Is there a gap in a qubit chain with the move 101 ↔ 110?

Each site of an infinite chain has the states |0⟩, |1⟩, and H = Σhᵢ, where hᵢ acts on 3 consecutive sites as P₁ + 2P₂, with orthogonal projectors on
P₁: 3|101⟩ − 2|110⟩
P₂: |011⟩
Bound Δ, the infimum of the positive spectrum over all finite defects and domain walls between zero-energy states.

All bounds are rounded outwards (lower ones down, upper ones up). The percentage width comes from the printed bounds, as does the percentage after “at least”, which is rounded down.

The moves conserve the count N(1). Up to period 3, the repeating patterns on which no term acts are 0, 1 and 001.

Upper bounds. H maps a finite defect in such patterns only to other shapes and positions of it, and any positive level among these is at least Δ (z is the Bloch phase per step, tried at ±1). A search of hundreds of defects for low levels gave these examples:
- …111 0 111… only hops, in steps of 1. On it 13H = 39 − 6z − 6z⁻¹. At z = 1 this is 27/13.
- …000 111… cannot move. On it H = 2.
- …000 11 000… and …000 101 000… form a closed class, which stays in place. On it 13H = [[30,−6], [−6,9]]. Here the lowest level is (39 − 3√65)/26 ≤ 0.5698.
- …111 000… reaches more than 1000 shapes. Keeping 3, 10, 40, 200, 1000 of them, always adding the narrowest neighbour (widths up to 3, 5, 7, 10, 12), and minimizing ⟨H²⟩/⟨H⟩, which ignores zero modes, gives Δ ≤ 0.0916, 0.06156, 0.0612680, 0.0612678, 0.0612678.

On 4 sites, h₁+h₂ splits the strings on which it acts into connected classes:
0011 (and 1 more with this spectrum): 2
0101 0110: [[9,−6], [−6,30]]/13, characteristic polynomial 13x² − 39x + 18, eigenvalues (39 − 3√65)/26, (39 + 3√65)/26
1010 1100: [[9,−6], [−6,4]]/13, eigenvalues 0, 1
1011 1101 1110: [[35,−6,0], [−6,13,−6], [0,−6,4]]/13, characteristic polynomial 169x³ − 676x² + 575x − 32, eigenvalues 0.0598, 1.12, 2.82

On 5 sites, h₁+h₂+h₃ has these classes:
00011 (and 3 more with this spectrum): 2
00101 00110 (and 1 more with this spectrum): [[9,−6], [−6,30]]/13, characteristic polynomial 13x² − 39x + 18, eigenvalues (39 − 3√65)/26, (39 + 3√65)/26
01011 01101 01110: [[35,−6,0], [−6,39,−6], [0,−6,30]]/13, eigenvalues 2, 33/13, 45/13
10100 11000: [[9,−6], [−6,4]]/13, eigenvalues 0, 1
10101 10110 11001 11010 11100: [[18,−6,−6,0,0], [−6,39,0,−6,0], [−6,0,4,0,0], [0,−6,0,13,−6], [0,0,0,−6,4]]/13, eigenvalues 0.0587, 0.129, 1.12, 1.47, …
10111 11011 11101 11110: [[35,−6,0,0], [−6,39,−6,0], [0,−6,13,−6], [0,0,−6,4]]/13, characteristic polynomial 169x⁴ − 1183x³ + 2567x² − 1721x + 96, eigenvalues 0.0612, 1.13, 2.41, 3.39

Lower bounds. Let εₘ be the least nonzero level of m consecutive terms with open ends. Terms more than 2 apart commute, so their products are ≥ 0, and ‖h‖ ≤ 2. Squaring the block and adding its translates, as Knabe did, then gives Δ ≥ (mεₘ − 2² × 2)/(m − 2), which no length below makes positive. More flexibly, a semidefinite program makes Σᵢⱼhᵢhⱼ/(m − |i − j|) − γΣhᵢ/m + Y⊗1 − 1⊗Y ≥ 0 on the block, where Y acts on the excited states of m − 1 terms, within each class of strings that they connect. Over all translates Y cancels and only distant products are missing, so H² ≥ γH and Δ ≥ γ.
m | largest matrix | εₘ ≥ | in the class of | unknowns in Y | γ | seconds
3 | 5 | 0.0587 | 10101 | 12 | fails (≈ −0.65) | 0.04
4 | 9 | 0.0587 | 101010 | 42 | 0.0575 | 0.1
5 | 14 | 0.0587 | 1010100 | 127 | 0.06075 | 0.3
6 | 28 | 0.0587 | 10101000 | 399 | 0.0612673 | 0.5
7 | 48 | 0.0587 | 101010000 | – | not run | 0.04
8 | 90 | 0.0587 | 1010100000 | – | not run | 0.07
9 | 165 | 0.0587 | 10101000000 | – | not run | 0.1

What mattered at m = 6. Each version of that inequality is limited by a worst block state (uncertified), whose products at distance 0, 1, … add up to about the best γ, in units of its energy. With Y = 0 it has 49, 3, 48, ≈0, ≈0, ≈0% of its energy on successive terms (averaged over degenerate states), whereas Y forces equal shares.
version | % of its energy in the leading parts of h | products by distance | γ
Y = 0 | P₁: 100, the rest: <1 | 1.001, −0.088, −1.204, ≈0, ≈0, ≈0 | none
no products beyond distance 2 | P₁: 96, P₂: 4 | 1.045, −0.457, −0.606 | none
full | P₁: 81, P₂: 19 | 1.1912, −1.2176, 0.0875, 0.0001, ≈0, ≈0 | 0.0612673

So 0.0612673 ≤ Δ ≤ 0.0612678, a width of under 0.001% of the upper bound. The level ε₉ ≤ 0.0588, with 59, 40, 1, ≈0, ≈0, ≈0, ≈0, ≈0, ≈0% of its energy on successive terms (averaged over its degenerate states), lies at least 4.0% below Δ: the ends put it inside the bulk gap.